Which solvable potential comes closest to the Tietz potential?

In the continuum in three dimensions, H = −½∇² + V(r) in atomic units, with V(r) = −5/(r(1 + r)²). With n radial nodes, bound the levels (n = 0, ℓ = 0) and (n = 1, ℓ = 0) by pointwise comparison with solvable potentials. Errors, in brackets, are relative to the binding energy.

Bounds are rounded outwards (lower ones down, upper ones up). Errors and the gap come from the printed numbers.

Let U be V plus the centrifugal term. If U − W ≥ c everywhere, min–max puts each level above c plus W's level, and U − W ≤ c puts it below. Each c is proved in interval arithmetic, for rounded parameters. Only some of the forms tried are listed. On each side the last is the best, leaving aside any that barely improves on a simpler one. Errors are measured from the middle of the node count's interval.

For n = 0, ℓ = 0, U = −5/(r(1 + r)²), and a validated node count gives −5.6030 < E < −5.6029.
- The Kratzer form, W = ½[s(s − 1)/r² − b/r], has the level ½[−b²/(2n + 2s)²]. With s = 0.86 and b = 7.08: W = −0.0602/r² − 3.54/r and U − W ≥ 0, tightest at r ≈ 0.088 and ∞. Adding ½[−(7.08/1.72)²] ≈ −8.472 gives E ≥ −8.48 (51%).
- The Eckart form, W = ½[s(s − 1)α²/sinh²(αr) − bα coth(αr)], has the level ½[−b²/(2n + 2s)² − α²(n + s)²] if b > 2α(n + s)². With α = 1.9, s = 0.99 and b = 9.65: W = −0.0178695/sinh²(1.9r) − 9.1675 coth(1.9r) and U − W ≥ 7.9477, tightest at r ≈ 0.070 and 0.41. Adding ½[−(9.65/1.98)² − 1.881²] ≈ −13.64574 gives E ≥ −5.699 (1.7%).
- Coulomb, with s = 1 and b = 9.16: W = −4.58/r and U − W ≤ 5.549, tightest at r ≈ 0.22. Adding ½[−(9.16/2)²] ≈ −10.488 gives E ≤ −4.93 (12%).
- Eckart, with α = 1.5, s = 1 and b = 9.52: W = −7.14 coth(1.5r) and U − W ≤ 7.15, tightest at r ≈ 0.21 and ∞. Adding ½[−(9.52/2)² − 1.5²] ≈ −12.454 gives E ≤ −5.30 (5.4%).
- From above, the search found no gain from moving s away from 1 in the Coulomb form.
The gap is 7.1%. This is how far the two best curves lie from U:
r | 0.061 | 0.15 | 0.3 | 0.54 | 0.88
probability inside r | 2% | 16% | 50% | 85% | 98%
Eckart, below | 0.016 | 0.095 | 0.028 | 0.031 | 0.286
Eckart, above | 1.713 | 0.088 | 0.088 | 0.391 | 0.520

For n = 1, ℓ = 0, U = −5/(r(1 + r)²), and a validated node count gives −0.07697 < E < −0.07696.
- Eckart, with α = 1, s = 0.93 and b = 8.41: W = −0.03255/sinh²(r) − 4.205 coth(r) and U − W ≥ 4.0866, tightest at r ≈ 0.092 and 2.0. Adding ½[−(8.41/3.86)² − 1.93²] ≈ −4.23594 gives E ≥ −0.1494 (94%).
- The search found no useful upper bound of this kind.